Bottom of the lowest band, from local energies, in a tetragonal lattice with space group P4cc

A particle in the infinite continuum has H = −∇² + V, where

V = 0.3 C₁ + 0.2 C₂ − 0.2 C₃
C₁ = cos x + cos y
C₂ = sin 2z
C₃ = sin 2x sin y sin z − sin x sin 2y sin z

The coordinates are the phases bᵢ·r of the cell's reciprocal basis, so ∇² = ∂x² + ∂y² + 0.75∂z², with energies in units of ħ²b₁²/2m. Reciprocal vectors G = (h, j, l) have integer entries, and |G|² = h² + j² + 0.75l². Bound the least energy E₀, which is measured from V's mean.

Bounds are rounded outwards (lower ones down, upper ones up). Percentages come from the printed numbers.

Term by term V ≥ −(0.3×2 + 0.2×1 + 0.2×2) = −1.2, and subdividing the cell proves V ≥ v = −0.801. To improve on E₀ ≥ −0.801, write H = (∇ + ∇S)†·(∇ + ∇S) + ε, with S real and periodic. Here ε = V + ∇²S − |∇S|² is the local energy of exp(−S). The first term is nonnegative and annihilates exp(−S), so min ε ≤ E₀ ≤ max ε (Barta).

Build S from C₁, C₂ and C₃. Each symmetrized wave C below has −∇²C = tC, so its coefficient in ∇Cᵢ·∇Cⱼ is that in CᵢCⱼ times (tᵢ + tⱼ − t)/2.

wave | t | size at most
C₁ | 1 | 2
C₂ | 3 | 1
C₃ | 5.75 | 2
C₄ = cos x cos y | 2 | 1
C₅ = cos 2z | 3 | 1
C₆ = cos 2x + cos 2y | 4 | 2
C₇ = cos x sin 2z + cos y sin 2z | 4 | 2
C₈ = cos x cos y cos 2z | 5 | 1
C₉ = sin 2x sin y cos z − sin x sin 2y cos z | 5.75 | 2
C₁₀ = cos 2x cos 2z + cos 2y cos 2z | 7 | 2
C₁₁ = cos 3x cos y + cos x cos 3y | 10 | 2
C₁₂ = sin 3x sin y sin z − sin x sin 3y sin z | 10.75 | 2
C₁₃ = sin 2x sin y cos 3z − sin x sin 2y cos 3z | 11.75 | 2
C₁₄ = cos 4z | 12 | 1
C₁₅ = cos 3x cos y cos 2z + cos x cos 3y cos 2z | 13 | 2
C₁₆ = cos 4x + cos 4y | 16 | 2
C₁₇ = cos 3x cos 3y | 18 | 1
C₁₈ = cos 4x cos 2z + cos 4y cos 2z | 19 | 2
C₁₉ = cos 4x cos 2y + cos 2x cos 4y | 20 | 2
C₂₀ = cos 3x cos 3y cos 2z | 21 | 1
C₂₁ = cos 4x cos 2y cos 2z + cos 2x cos 4y cos 2z | 23 | 2

C₁² = 1 + 2 C₄ + (1/2) C₆, so |∇C₁|² = 1 − (1/2) C₆
C₁C₂ = C₇, so ∇C₁·∇C₂ = 0
C₁C₃ = (1/2) C₁₂, so ∇C₁·∇C₃ = −C₁₂
C₂² = 1/2 − (1/2) C₁₄, so |∇C₂|² = 3/2 + (3/2) C₁₄
C₂C₃ = (1/2) C₉ − (1/2) C₁₃, so ∇C₂·∇C₃ = (3/4) C₉ + (3/4) C₁₃
C₃² = 1/4 − (1/4) C₄ − (1/4) C₅ − (1/8) C₆ + (1/4) C₈ + (1/8) C₁₀ + (1/4) C₁₁ − (1/4) C₁₅ − (1/8) C₁₆ − (1/4) C₁₇ + (1/8) C₁₈ + (1/8) C₁₉ + (1/4) C₂₀ − (1/8) C₂₁, so |∇C₃|² = 23/16 − (19/16) C₄ − (17/16) C₅ − (15/32) C₆ + (13/16) C₈ + (9/32) C₁₀ + (3/16) C₁₁ + (3/16) C₁₅ + (9/32) C₁₆ + (13/16) C₁₇ − (15/32) C₁₈ − (17/32) C₁₉ − (19/16) C₂₀ + (23/32) C₂₁

For S = s₁C₁ + s₂C₂ + s₃C₃, ε has mean −s₁² − 1.5 s₂² − 1.4375 s₃², and its terms include C₁ times 0.3 − s₁, C₂ times 0.2 − 3 s₂ and C₃ times −0.2 − 5.75 s₃.

The coefficients 0.3, 1/15 and −4/115 would make ∇²S cancel V. Tuned for a term-by-term estimate, S = 0.3 C₁ + 0.067 C₂ − 0.035 C₃ gives
ε = −0.0984944375 − 0.001 C₂ + 0.00125 C₃ + 0.0014546875 C₄ + 0.0013015625 C₅ + 0.04557421875 C₆ − 0.0009953125 C₈ + 0.0035175 C₉ − 0.00034453125 C₁₀ − 0.0002296875 C₁₁ − 0.021 C₁₂ + 0.0035175 C₁₃ − 0.0067335 C₁₄ − 0.0002296875 C₁₅ − 0.00034453125 C₁₆ − 0.0009953125 C₁₇ + 0.00057421875 C₁₈ + 0.00065078125 C₁₉ + 0.0014546875 C₂₀ − 0.00088046875 C₂₁.
The waves add up to at most 0.17017 in size, so E₀ ≥ −0.2687.

Tuned for the true minimum, S = 0.24 C₁ + 0.065 C₂ − 0.03 C₃ gives
ε = −0.06523125 + 0.06 C₁ + 0.005 C₂ − 0.0275 C₃ + 0.00106875 C₄ + 0.00095625 C₅ + 0.029221875 C₆ − 0.00073125 C₈ + 0.002925 C₉ − 0.000253125 C₁₀ − 0.00016875 C₁₁ − 0.0144 C₁₂ + 0.002925 C₁₃ − 0.0063375 C₁₄ − 0.00016875 C₁₅ − 0.000253125 C₁₆ − 0.00073125 C₁₇ + 0.000421875 C₁₈ + 0.000478125 C₁₉ + 0.00106875 C₂₀ − 0.000646875 C₂₁.
Subdivision proves −0.1627 ≤ ε ≤ 0.126 everywhere.

Since min ε is concave in S, it can be maximized numerically, and then proved by subdivision. The listed waves join S in order of their terms' sizes in the last ε above. The shortfall is measured from the upper end of −0.094900 ≤ E₀ ≤ −0.094899, which Ritz's method and a Schur complement give in 456 fully symmetric functions (the ground state is positive, so it has that symmetry).

waves in S | rounded coefficients of C₁, C₂, C₃ | E₀ ≥ | relative shortfall | time
C₁, C₂ and C₃ | 0.24, 0.066, −0.030 | −0.1624 | 71% | 0.1 s
+ C₆, C₁₂ | 0.28, 0.065, −0.034 | −0.1157 | 22% | 0.2 s
+ C₉, C₁₃, C₁₄ | 0.28, 0.067, −0.034 | −0.1085 | 14% | 0.6 s
+ C₄, C₅, C₁₉, C₂₀, C₂₁ | 0.29, 0.067, −0.034 | −0.1061 | 12% | 1.4 s
+ C₇, C₈, C₁₀, C₁₁, C₁₅, C₁₆, C₁₇, C₁₈ | 0.29, 0.067, −0.035 | −0.1017 | 7.2% | 0.7 s
+ 21 more from the previous row's ε | 0.29, 0.067, −0.035 | −0.09571 | 0.85% | 1.4 s

Add one wave to C₁, C₂ and C₃ and optimize again, for six of the 18 others. C₆ with a rounded coefficient of 0.0091 gives E₀ ≥ −0.1267 (removing 53% of the shortfall) and C₁₄ with −0.00062 gives −0.1556 (10%). C₉, C₁₂, C₁₃ and C₂₁ each remove little or nothing.

Second-order perturbation theory gives −0.3²×1/1 − 0.2²×(1/2)/3 − 0.2²×(1/4)/5.75 ≈ −0.09841, which is provably too low, by about 3.7% of |E₀|.